Model of an ion on its first red and second blue sidebands with a Stark term: bounds on ⟨σz⟩

A doublet (σz = ±1, σ₊ = σ₋† = |↑⟩⟨↓|) couples to an untruncated oscillator a. In units of a's quantum,
H = a†a + 0.5σz − 0.25σz a†a + 0.8(aσ₊ + a†σ₋) + 0.3(a†²σ₊ + a²σ₋).
Enclose ⟨σz⟩ in the lowest of the states that H connects to |1,↑⟩ (one quantum).

Bounds are rounded outwards (lower ones down, upper ones up), and pivots are rounded down. Widths come from the printed numbers.

a²σ₋ annihilates |1,↑⟩, and a†σ₋ and a†²σ₊ alternately generate |1,↑⟩, |2,↓⟩, |4,↑⟩, |5,↓⟩, |7,↑⟩, …. In this chain d(n) = ⟨n|H|n⟩ and β(n) = ⟨n−1|H|n⟩², counting sites from 0.
|3j+1,↑⟩: d(2j) = (3j+1) + 0.5 − 0.25(3j+1) = 2.25j + 1.25, β(2j) = 0.09(3j+1)(3j).
|3j+2,↓⟩: d(2j+1) = (3j+2) − 0.5 + 0.25(3j+2) = 3.75j + 2, β(2j+1) = 0.64(3j+2).
Thus d = 1.25, 2, 3.5, 5.75, 5.75, 9.5, 8, 13.25, … and β = 0, 1.28, 1.08, 3.2, 3.78, 5.12, 8.1, 7.04, ….

The lowest state is a trial state for H + εσz, whose lowest level therefore obeys E(ε) ≤ E(0) + ε⟨σz⟩. So E(0) is needed from above, and E(±ε) from below. The state ψ = (100, −87, 35, −13, 5, −1) has Σψ² = 18989 and Σdψ² = 12500 + 15138 + 4287.5 + 971.75 + 143.75 + 9.5 = 33050.5, and the links subtract 2(8700√1.28 + 3045√1.08 + 455√3.2 + 65√3.78 + 5√5.12) ≥ 27918, so ⟨H⟩ ≤ (33050.5 − 27918)/18989 ≤ 0.2703. Its own value of σz, (10000 − 7569 + 1225 − 169 + 25 − 1)/18989 ≈ 0.185, is no bound.

For ε = 0.05, d(2j) = 2.25j + 1.3 and d(2j+1) = 3.75j + 1.95. For any weight q > 0, a link can lower the energy by at most qψ(n)² + (β/q)ψ(n−1)², by a completed square. So H ≥ diag R, with R(n) = d(n) − q(n) − β(n+1)/q(n+1) and q(0) = 0. The weights q(2j) = 0.625(3j+1) and q(2j+1) = 0.625(3j+2) give, for n ≥ 1,
R(2j) = 2.25j + 1.3 − 0.625(3j+1) − 1.024 = 0.375j − 0.349,
R(2j+1) = 3.75j + 1.95 − 0.625(3j+2) − 0.144(3j+3) = 1.443j + 0.268.
Beyond site 5, R(n) ≥ R(6) = 0.776 ≥ x = 0.2785, so there the pivots of H − x, eliminated inwards by p(n) = d(n) − x − β(n+1)/p(n+1), are at least q(n). From q(6) = 6.25, rounding down:
p(5): 9.1715 − 8.1/6.25 → 7.8755
p(4): 5.5215 − 5.12/7.8755 → 4.8713
p(3): 5.4215 − 3.78/4.8713 → 4.6455
p(2): 3.2715 − 3.2/4.6455 → 2.5826
p(1): 1.6715 − 1.08/2.5826 → 1.2533
p(0): 1.0215 − 1.28/1.2533 → 0.0001
All are positive, so E(0.05) ≥ 0.2785.

For ε = −0.05, d(2j) = 2.25j + 1.2 and d(2j+1) = 3.75j + 2.05. The same q gives R(2j) = 0.375j − 0.449 and R(2j+1) = 1.443j + 0.368. Beyond site 5, R(n) ≥ R(6) = 0.676 ≥ x = 0.2596, and from q(6) = 6.25:
p(5): 9.2904 − 8.1/6.25 → 7.9944
p(4): 5.4404 − 5.12/7.9944 → 4.7999
p(3): 5.5404 − 3.78/4.7999 → 4.7528
p(2): 3.1904 − 3.2/4.7528 → 2.5171
p(1): 1.7904 − 1.08/2.5171 → 1.3613
p(0): 0.9404 − 1.28/1.3613 → 0.0001
So E(−0.05) ≥ 0.2596.

Hence ⟨σz⟩ ≥ (0.2785 − 0.2703)/0.05 = 0.164 and ⟨σz⟩ ≤ (0.2703 − 0.2596)/0.05 = 0.214. With more digits in the energies:
last site kept | ε | lower | upper | width/range of σz
2 | ±0.1 | −0.47 | 0.85 | 0.66
2 | ±0.01 | −6.1 | 6.5 | 6.3
2 | ±0.001 | −62 | 63 | 63
5 | ±0.1 | 0.150 | 0.228 | 0.039
5 | ±0.01 | 0.172 | 0.207 | 0.018
5 | ±0.001 | 0.05 | 0.33 | 0.14
11 | ±0.1 | 0.152 | 0.226 | 0.037
11 | ±0.01 | 0.1857 | 0.1931 | 0.0037
11 | ±0.001 | 0.18904 | 0.18979 | 3.8e-4

The curvature −E″(0) ≈ 0.73 adds about 0.73|ε| to the width at small ε, while errors in the energies are divided by |ε|. From the row with last site 11 and ε = ±0.001, 0.18904 ≤ ⟨σz⟩ ≤ 0.18979.